SU(4) electrons at fillings 1/3, 2/3 and 5/3 of the n = 2 Landau level, between two metal gates

Electrons with four degenerate flavours on the infinite plane are confined to the n = 2 Landau level, with ν particles per flux quantum. Lengths are in magnetic lengths ℓ, and energies in e²/ℓ. Metal planes lie at distance 8 on both sides. The pair potential is v(r) = Σⱼ (−1)ʲ/√(r² + 256j²), summed over all integers j, with transform v̂(k) = 2π tanh(8k)/k. The level's form factor is F = 1 − x + (1/8)x², with x = k². We bound ε, the least interaction energy per particle less the uniform mean field, over all flavour states, in this projected model.

Bounds are rounded outwards: lower ones and their terms down, and upper ones (the trial states' energies) up. Gaps and percentages come from the printed numbers.

The guiding centres Rⱼ have a structure factor s = ⟨|Σⱼ exp(ik·Rⱼ)|²⟩/N ≥ 0, averaged over angles and without the mean density's peak. Write x = k² and [f] = ∫s f exp(−x/2) dx. A particle has on average aₘ = 2ν − 2(−1)ᵐ + [Lₘ] ≥ 0 partners of relative angular momentum m, with Laguerre's Lₘ(x). Swapping a pair's flavours gives −(−1)ᵐ, so the SU(4) generators' structure factor, also nonnegative, has moments [Lₘ]′ = 15/2 − (5/4)aₘ for even m and −15/2 + (3/4)aₘ for odd m. With U = (1 − x + (1/8)x²)² v̂/(4π), ε = ε₀ + [U]/2, where ε₀ = −½∫U exp(−x/2) dx = −0.35919, rounded down. Since s ≥ 0, any W ≤ U has [W] ≤ [U], and any Y ≥ 0 has [Y] ≥ 0. A certificate is a W whose moment the constraints bound from below. Interval arithmetic proves each inequality for all x > 0.

ν = 1/3.
W = 0.075475L₀ + 0.0435L₂ + 0.0135L₃ + 0.0612L₄ + 0.0097L₅ = 0.203375 − 0.4208x + 0.5482x²/2 − 0.3553x³/6 + 0.1097x⁴/24 − 0.0097x⁵/120 ≤ U
Y = 0.0001L₀ ≥ 0

x | 0.5 | 1.2 | 2.5 | 4 | 6.2 | 9.5 | 14.3
U | 0.1996 | 0.0002 | 0.1634 | 0.2500 | 0.0313 | 1.255 | 19.88
W | 0.0544 | 0.0001 | 0.1099 | 0.2033 | 0.0313 | 1.147 | 19.87
Y | 0.0001 | 0.0001 | 0.0001 | 0.0001 | 0.0001 | 0.0001 | 0.0001

So [W] − [Y]′ = 0.3132 − 0.40675ν + 0.0756a₀ + 0.0435a₂ + 0.0135a₃ + 0.0612a₄ + 0.0097a₅, and ε ≥ −0.35919 + 0.08880 = −0.27039.

ν = 2/3.
W = 0.051705L₀ − 0.0000075L₁ + 0.0335075L₂ − 0.0000075L₃ + 0.0504675L₄ + 0.0046025L₅ = 0.1402675 − 0.2918675x + 0.382315x²/2 − 0.2478875x³/6 + 0.07348x⁴/24 − 0.0046025x⁵/120 ≤ U
Y = 0.00002L₀ − 0.00001L₁ + 0.00001L₂ − 0.00001L₃ + 0.00001L₄ − 0.00001L₅ = 0.00001 + 0.00003x − 0.00006x²/2 + 0.00007x³/6 − 0.00004x⁴/24 + 0.00001x⁵/120 ≥ 0

x | 0.5 | 1.2 | 2.5 | 4 | 7.4 | 9.5 | 15 | 20.3
U | 0.1996 | 0.0002 | 0.1634 | 0.2500 | 0.0364 | 1.255 | 25.76 | 115
W | 0.0371 | 0.0002 | 0.0756 | 0.1317 | 0.0364 | 1.167 | 25.21 | 115
Y | 0.00002 | 0.00002 | 0.00002 | 0.0001 | 0.0002 | 0.0005 | 0.0120 | 0.0901

So [W] − [Y]′ = 0.26166 − 0.280535ν + 0.05173a₀ + 0.03352a₂ + 0.05048a₄ + 0.00461a₅, and ε ≥ −0.35919 + 0.03731 = −0.32188.

ν = 5/3. No short certificate was found that gains much.

Upper bounds come from Hartree–Fock states with full flavours and one partly filled. Uniform occupation f of a flavour gives its particles fε₀.

State | ν = 1/3 | ν = 2/3 | ν = 5/3
uniform occupation | −0.1197 | −0.2394 | −0.3112
stripes | −0.2292 (period 6.1) | −0.2942 (period 6.1) | −0.3332 (period 6.1)
triangular Wigner crystal | −0.2139 | −0.2865 (of holes) | −0.3301 (of holes)
triangular crystal of 2-particle bubbles | −0.2387 | −0.2989 (of holes) | −0.3350 (of holes)
triangular crystal of 3-particle bubbles | −0.2324 | −0.2958 (of holes) | −0.3338 (of holes)
triangular crystal of 4-particle bubbles | −0.2078 | −0.2835 (of holes) | −0.3289 (of holes)

Optimized lower bounds follow, first from the pair constraints up to a given m, and last with one group of them left out.

Constraints | ν = 1/3 | ν = 2/3 | ν = 5/3 | Time
s ≥ 0 alone | −0.3592 | −0.3592 | −0.3592 | –
m ≤ 1 | −0.3592 | −0.3592 | −0.3592 | 0.09 s
m ≤ 3 | −0.3592 | −0.3592 | −0.3592 | 0.1 s
m ≤ 5 | −0.2700 | −0.3216 | −0.3592 | 0.07 s
m ≤ 7 | −0.2673 | −0.3216 | −0.3592 | 0.1 s
m ≤ 11 | −0.2672 | −0.3216 | −0.3592 | 0.2 s
m ≤ 15 | −0.2672 | −0.3216 | −0.3592 | 0.2 s
m ≤ 19 | −0.2672 | −0.3216 | −0.3592 | 0.2 s
m ≤ 18 without aₘ ≥ 0 | −0.3592 | −0.3592 | −0.3592 | –
m ≤ 19 without the flavour channel | −0.2672 | −0.3216 | −0.3592 | –

With gaps relative to the best trial energy:
At ν = 1/3, −0.2672 ≤ ε ≤ −0.2387 (12%); at maximal polarization, the pair constraints of the one partly filled flavour give ε ≥ −0.2665.
At ν = 2/3, −0.3216 ≤ ε ≤ −0.2989 (7.6%); at maximal polarization, the pair constraints of the one partly filled flavour give ε ≥ −0.3129.
At ν = 5/3, −0.3592 ≤ ε ≤ −0.3350 (7.2%); at maximal polarization, the pair constraints of the one partly filled flavour give ε ≥ −0.3407.

The first amplitudes at the relaxations' optima are uncertified, and 0 means under 0.0005. They're left out for ν = 5/3.

m | 0 | 1 | 2 | 3 | 4 | 5 | 6 | 7
pseudopotential Vₘ | 0.422 | 0.277 | 0.291 | 0.233 | 0.256 | 0.179 | 0.147 | 0.126
ν = 1/3: aₘ with pair constraints | 0 | 1.21 | 0 | 0 | 0 | 0 | 0 | 0
in the best trial state | 0 | 1.04 | 0 | 0.38 | 0 | 1.08 | 0 | 1.63
ν = 2/3: aₘ with pair constraints | 0 | 2.76 | 0 | 1.89 | 0 | 0 | 4.01 | 1.51
in the best trial state | 0 | 2.52 | 0 | 2.19 | 0 | 2.54 | 0 | 2.81